Hydrogen in a hard sphere with an electric field

In atomic units and without spin, H = ½p² − 1/r + 30z in the continuum ball r < 1, with ψ = 0 at its wall. Enclose E, the lowest level with L_z = 0. Levels are counted within that sector.

Bounds are rounded outwards (lower ones and floors down, upper ones up). Gaps come from the printed numbers.

Split off U = 30z, which is at least −30 in the ball. The rest separates, and local energies bound its first levels:
level | orbital | at least | with U = −30
1 | 1s | 2.37 | −27.63
2 | 2p | 8.22 | −21.78
3 | 3d | 14.96 | −15.04
4 | 2s | 16.57 | −13.43
5 | 4f | 22.89 | −7.11
6 | 3p | 27.47 | −2.53
7 | 5g | 32.03 | 2.03
8 | 4d | 39.31 | 9.31
9 | 3s | 40.86 | 10.86
10 | 6h | 42.37 | 12.37
11 | 5f | 52.39 | 22.39

Try f = (1 − r)Y(0, 0), where Y(ℓ, m) are normalized spherical harmonics with Condon–Shortley signs.
  zY(0, 0) = r[(√3/3)Y(1, 0)], and ⟨r⟩ = 1/2.
With ⟨½p²⟩ = 5 and ⟨1/r⟩ = 5/2, E ≤ 5 − 2.5 ≤ 2.50, and the variance is 89.46. Temple's bound E ≥ ⟨H⟩ − variance/(ρ − ⟨H⟩) needs a floor ρ under level 2 but above ⟨H⟩, and −21.78 is too low.

To raise it, replace U by sU − 30(1 − s), so that every level rises with s. A floor ρ for one level then stays valid at larger s. There, each negative root of (H − ρ)v = μ(H − ρ)²v in a basis gives a floor ρ + 1/μ for one of the levels below (Lehmann). With 105 polynomials, and each s chosen beforehand from their Ritz values:
s | floor used | new floors, from level 1 | seconds, given the matrices
0.3 | 22.39 for level 11 | −19.74, −13.14, −6.23, −4.55, 1.86, 6.37, 11.04, 18.23, 19.80, 21.39 | 0.005
0.5 | 18.23 for level 8 | −15.50, −7.80, −0.85, 1.38, 7.75, 12.23, 17.04 | 0.004
0.65 | 17.04 for level 7 | −12.69, −4.03, 2.89, 5.77, 12.06, 16.64 | 0.004
0.8 | 16.64 for level 6 | −10.11, −0.45, 6.43, 10.04, 16.24 | 0.004
1 | 16.24 for level 5 | −6.95, 4.04, 10.91, 15.46 | 0.004
With ρ = 4.04 as the floor for level 2, the single function f gives about 2.500 − 89.46/1.54, so E ≥ −56. Three orthogonal functions, each normalized, do better:
function | row of H | row of H² | coefficient
(1 − r)Y(0, 0) | 2.50, 9.26, 0 | 95.71, 113.41, 92.58 | 10
r(1 − r)Y(1, 0) | 9.26, 8.75, 10.00 | 113.41, 333.50, 270.00 | −6
r²(1 − r)Y(2, 0) | 0, 10.00, 16.50 | 92.58, 270.00, 645.60 | 1
That mixture has ⟨H⟩ ≈ −649.7/137 ≈ −4.74, ⟨H²⟩ ≈ 7225/137 ≈ 52.74 and variance 30.3, so −8.2 ≤ E ≤ −4.7.

Lehmann's lower bound is Temple's for the best mixture. Here it and Ritz's upper bound use polynomials in r, x, y and z that vanish at the wall, and Δ ≈ 11.0 is the distance to level 2.
degree | functions | Lehmann from 4.04 | Ritz | gap/Δ | seconds, given the matrices
1 | 1 | −56 | 3 | 5.4 | 0.003
2 | 3 | −8.7 | −4.4 | 0.39 | 0.003
3 | 6 | −7.4 | −6.3 | 0.10 | 0.003
4 | 10 | −6.99 | −6.81 | 0.016 | 0.003
5 | 15 | −6.952 | −6.932 | 0.0018 | 0.003
7 | 28 | −6.94821 | −6.94789 | 2.9e-5 | 0.003
9 | 45 | −6.9480003 | −6.9479943 | 5.5e-7 | 0.005
The first floor, −21.78, is below E itself.

The best function has ⟨z⟩ ≈ −0.495 (f has 0), and its largest weights are 0.4337 on Y(1, 0), 0.4122 on Y(0, 0), 0.1323 on Y(2, 0), 0.0199 on Y(3, 0) and 0.0017 on Y(4, 0) (uncertified).

Scaling the applied field:
factor | steps in s | level 2's floor before | after | lower | upper
0.1 | 1 | 5.22 | 8.18 | 2.2452 | 2.2453
0.3 | 3 | −0.78 | 7.86 | 1.2650 | 1.2651
0.7 | 5 | −12.78 | 6.18 | −2.8022 | −2.8021
1 | 5 | −21.78 | 4.04 | −6.9481 | −6.9479
1.3 | 7 | −30.78 | 1.23 | −11.6387 | −11.6386